Bounds on the magnetization of the t–J–V model on the chain at n = 1/3

Spin-½ electrons move on an infinite one-dimensional lattice, and the operators c are projected so that no site is doubly occupied. The bonds are j–(j+1). Each site has two bonds.

  H = Σ_bonds [−t T_ij + V n_i n_j + J(S_i·S_j − (1/4) n_i n_j)],

with T_ij = Σ_σ (c†_iσ c_jσ + h.c.), n_i = n_i↑ + n_i↓ and S_i the spin at i. Here t = 1, V = 3 and J = 1. There are n = 1/3 electrons per site. Let m be twice the total Sᶻ per site, and e(m) the lowest energy per site at that m. How large can m be in a ground state, with and without a field term −b m?

Bounds are rounded outwards (lower ones down, upper ones up), and the lines' intercepts down. Percentages come from the printed numbers.

Lower bounds come from Anderson's argument. In a symmetry-averaged state equivalent terms have equal means, so one cell of H − μ Σ n_i − 2bSᶻ has the same mean as any cluster operator h with the same total coefficient for each type of term. That mean is at least the lowest level of h over all particle numbers. The coefficients are optimized on the sites 0 1 2 3 4, and then on 0 1 2 3 4 5 6 7 8, there with T_ij and S_i·S_j allowed on further pairs, in 6 s a point. Upper bounds are from matrix-product states of bond dimension up to 56. The gap between the two is given relative to the energy 0.8043 that the lowest trial state gains over uncorrelated sites, filled at random. These have energy 0.3056.

At m = 1/15, with sites numbered from 1 as listed, the coefficients on five sites, at μ = −0.646 and b = 0.031, round to
  h = −0.315(T_12 + T_45)/2 − 0.685(T_23 + T_34)/2 + 0.606(S_1·S_2 + S_4·S_5)/2 + 0.394(S_2·S_3 + S_3·S_4)/2 + 1.24(n_1 n_2 + n_4 n_5)/2 + 1.51(n_2 n_3 + n_3 n_4)/2 + 0.088(n_1 + n_5)/2 + 0.324(n_2 + n_4)/2 + 0.234 n_3 − 0.051(Sᶻ_1 + Sᶻ_5)/2 − 0.049(Sᶻ_2 + Sᶻ_4)/2 + 0.038 Sᶻ_3.
With 0, 1, 2, … electrons the lowest levels are about 0.00, −0.325, −0.325, −0.09, 0.87, 2.87. The proved minimum gives e ≥ −0.3255 − 0.646 × 1/3 + 0.031 × 1/15 ≥ −0.5388. Keeping more decimals of the minimum gives −0.5387.

At m = 1/5, the coefficients on five sites, at μ = −0.59 and b = 0.04, round to
  h = −0.31(T_12 + T_45)/2 − 0.69(T_23 + T_34)/2 + 0.44(S_1·S_2 + S_4·S_5)/2 + 0.56(S_2·S_3 + S_3·S_4)/2 + 1.12(n_1 n_2 + n_4 n_5)/2 + 1.63(n_2 n_3 + n_3 n_4)/2 + 0.08(n_1 + n_5)/2 + 0.3(n_2 + n_4)/2 + 0.21 n_3 − 0.06(Sᶻ_1 + Sᶻ_5)/2 − 0.05(Sᶻ_2 + Sᶻ_4)/2 + 0.03 Sᶻ_3.
The levels are about 0.00, −0.345, −0.347, −0.13, 0.85, 2.86. The proved minimum gives e ≥ −0.3466 − 0.59 × 1/3 + 0.04 × 0.2 ≥ −0.5353. A separate certificate, not shown, has less rounded coefficients, and its own minimum over all particle numbers gives −0.5342.

The table's other lower bounds, including all those on 9 sites, come from separate certificates that are not shown. Unless stated otherwise, what follows uses the better lower bound in each row. Full polarization is m = 1/3. Each certificate holds at every m, as a line of slope b below e(m).
m | lower bound, 5 sites | lower bound, 9 sites | upper bound | gap | the better bound's line
0 | −0.5397 | −0.5158 | −0.4987 | 2.1% | −0.5158
1/15 | −0.5387 | −0.5156 | −0.4982 | 2.2% | −0.5163 + 0.01m
1/9 | −0.5372 | −0.5149 | −0.4973 | 2.2% | −0.5179 + 0.027m
1/6 | −0.5353 | −0.5129 | −0.4957 | 2.1% | −0.5191 + 0.037m
1/5 | −0.5342 | −0.5116 | −0.4946 | 2.1% | −0.5192 + 0.038m
1/3 | −0.5292 | −0.5064 | −0.4892 | 2.1% | –
At full polarization any large enough b will do, so no line is listed.

Without a field, no line may lie above a trial energy at the ground state's m. Here the state with m = 0 reaches −0.4987, and the table's lines give no useful limit on m. By convexity and spin reversal e(0) is the minimum, so full polarization costs at most −0.4892 + 0.5158 = 0.0266 per site. These bounds do not show that it costs anything.

Convexity also brackets the field that holds a given m between chords (lower limits under 0.01 are left out):
  m = 1/15: b ≤ (−0.4892 + 0.5156)/(4/15) ≤ 0.10
  m = 1/9: b ≤ (−0.4892 + 0.5149)/(2/9) ≤ 0.12
  m = 1/6: b ≤ (−0.4892 + 0.5129)/(1/6) ≤ 0.15
  m = 1/5: b ≤ (−0.4892 + 0.5116)/(2/15) ≤ 0.17